A two-dimensional donor at the focus of a hard ellipse

Let r₁ and r₂ be the distances from z = −0.25 and z = 0.25 on the axis. An electron is kept to r₁ + r₂ < 2.5, with ψ = 0 on the boundary and H = −½∇² − 1/r₂, in effective atomic units. Enclose E, the lowest level that is even in y, in the continuum (y, z) plane.

Bounds are rounded outwards (lower ones down, upper ones up), as are the least and greatest ratios before they are added. Gaps come from the printed numbers.

Removing the wall gives E ≥ −2. The disc of radius 1 about the nucleus fits inside, so a local-energy bound in it gives E ≤ −1.349. The disc of radius 1.5 contains the cavity, so a local-energy bound in it gives E ≥ −1.893.

With ξ, η = (r₁ ± r₂)/0.5 and ψ = f(ξ)g(η), 2r₁r₂(H − ε)ψ/ψ = α(ξ) + β(η), where
  αf = (1 − ξ²)f″ − ξf′ − (0.125εξ² + ½ξ)f,
  βg = (η² − 1)g″ + ηg′ + (0.125εη² − ½η)g.
For positive f and g that vanish at the wall, min α + min β ≥ 0 proves E ≥ ε, and max α + max β ≤ 0 proves E ≤ ε, since (H − ε)ψ/ψ then has one sign (Barta). Put ξ = 1 + 4t in f and η = 1 − 2t in g, with derivatives in t from now on. When a quotient's numerator and denominator are expanded in t^j(1 − t)^(n − j), it is a weighted mean of the ratios of their coefficients.

At ε = −2.1:
  αf = −(½t + t²)f″ − (0.25 + t)f′ − (0.2375 − 0.1t − 4.2t²)f, and a finite α needs f″(1) = −(5/6)f′(1),
  f = (1 − t)(58 − 71t + 54t² − 21t³ + 4t⁴) = 58 − 129t + 125t² − 75t³ + 25t⁴ − 4t⁵,
  α = (18.475 − 3.5875t − 21.325t² − 32.8125t³ + 123.75t⁴ − 87.8t⁵ + 16.8t⁶)/(58 − 71t + 54t² − 21t³ + 4t⁴),
  with ratios 18.475/58 ≈ 0.319, 107.2625/277 ≈ 0.387, 237.8625/569 ≈ 0.418, 215.5125/645 ≈ 0.334, 138.6125/425 ≈ 0.326, 68.875/154 ≈ 0.447, 13.5/24 ≈ 0.563.
  βg = −(t − t²)g″ − (0.5 − t)g′ − (0.7625 − 2.05t + 1.05t²)g,
  g = 8 − 8t + 4t² − t³,
  β = (−2.1 + 2.5t − 4.35t² + 8.3625t³ − 6.25t⁴ + 1.05t⁵)/(8 − 8t + 4t² − t³),
  with ratios −2.1/8 ≈ −0.263, −8/32 ≈ −0.250, −15.35/52 ≈ −0.295, −10.6875/43 ≈ −0.249, −3.075/18 ≈ −0.171, −0.7875/3 ≈ −0.263.
Since 0.31 − 0.30 > 0, E ≥ −2.1.

At ε = −1.2:
  αf = −(½t + t²)f″ − (0.25 + t)f′ − (0.35 + 0.8t − 2.4t²)f,
  f = (1 − t)(24 − 21t + 11t² − 2t³) = 24 − 45t + 32t² − 13t³ + 2t⁴,
  α = (2.85 − 3.6t − 0.45t² − 26.5t³ + 28t⁴ − 4.8t⁵)/(24 − 21t + 11t² − 2t³),
  with ratios 2.85/24 ≈ 0.119, 10.65/99 ≈ 0.108, 13.65/167 ≈ 0.082, −20.95/145 ≈ −0.144, −26.5/65 ≈ −0.408, −4.5/12 ≈ −0.375.
  βg = −(t − t²)g″ − (0.5 − t)g′ − (0.65 − 1.6t + 0.6t²)g,
  g = 8 − 8t + 4t² − t³,
  β = (−1.2 − 2t + 3.3t² + 2.85t³ − 4t⁴ + 0.6t⁵)/(8 − 8t + 4t² − t³),
  with ratios −1.2/8 ≈ −0.150, −8/32 ≈ −0.250, −16.7/52 ≈ −0.321, −11.25/43 ≈ −0.262, −2.4/18 ≈ −0.133, −0.45/3 ≈ −0.150.
Since 0.12 − 0.13 < 0, E ≤ −1.2.

Polynomials fitted to flatten α and β do better, and are checked exactly. Numerical solutions guide the fits and each ε. The ranges are taken at ε ≈ E, and gaps are relative to the free level's binding 2. Degrees 2 and 3 gave no enclosure.
degree | range of α | range of β | lower | upper | relative gap | seconds
4 | 0.12 | 6.1e-4 | −2.4 | −1.3 | 0.55 | 0.2
6 | 0.0013 | 1.5e-6 | −1.6689 | −1.6621 | 0.0034 | 0.1
8 | 6.8e-6 | 1.8e-9 | −1.665767 | −1.665730 | 1.9e-5 | 0.1
11 | 9.0e-10 | 2.9e-14 | −1.6657490757 | −1.6657490708 | 2.5e-9 | 0.2
α and β approach the separation constants 0.2269 and −0.2269 (uncertified).

Varying the wall's ξ:
wall's ξ | lower | upper
3.8 | −0.9463 | −0.9462
5 | −1.6658 | −1.6657
6.6 | −1.9195 | −1.9194
8.2 | −1.9801 | −1.9800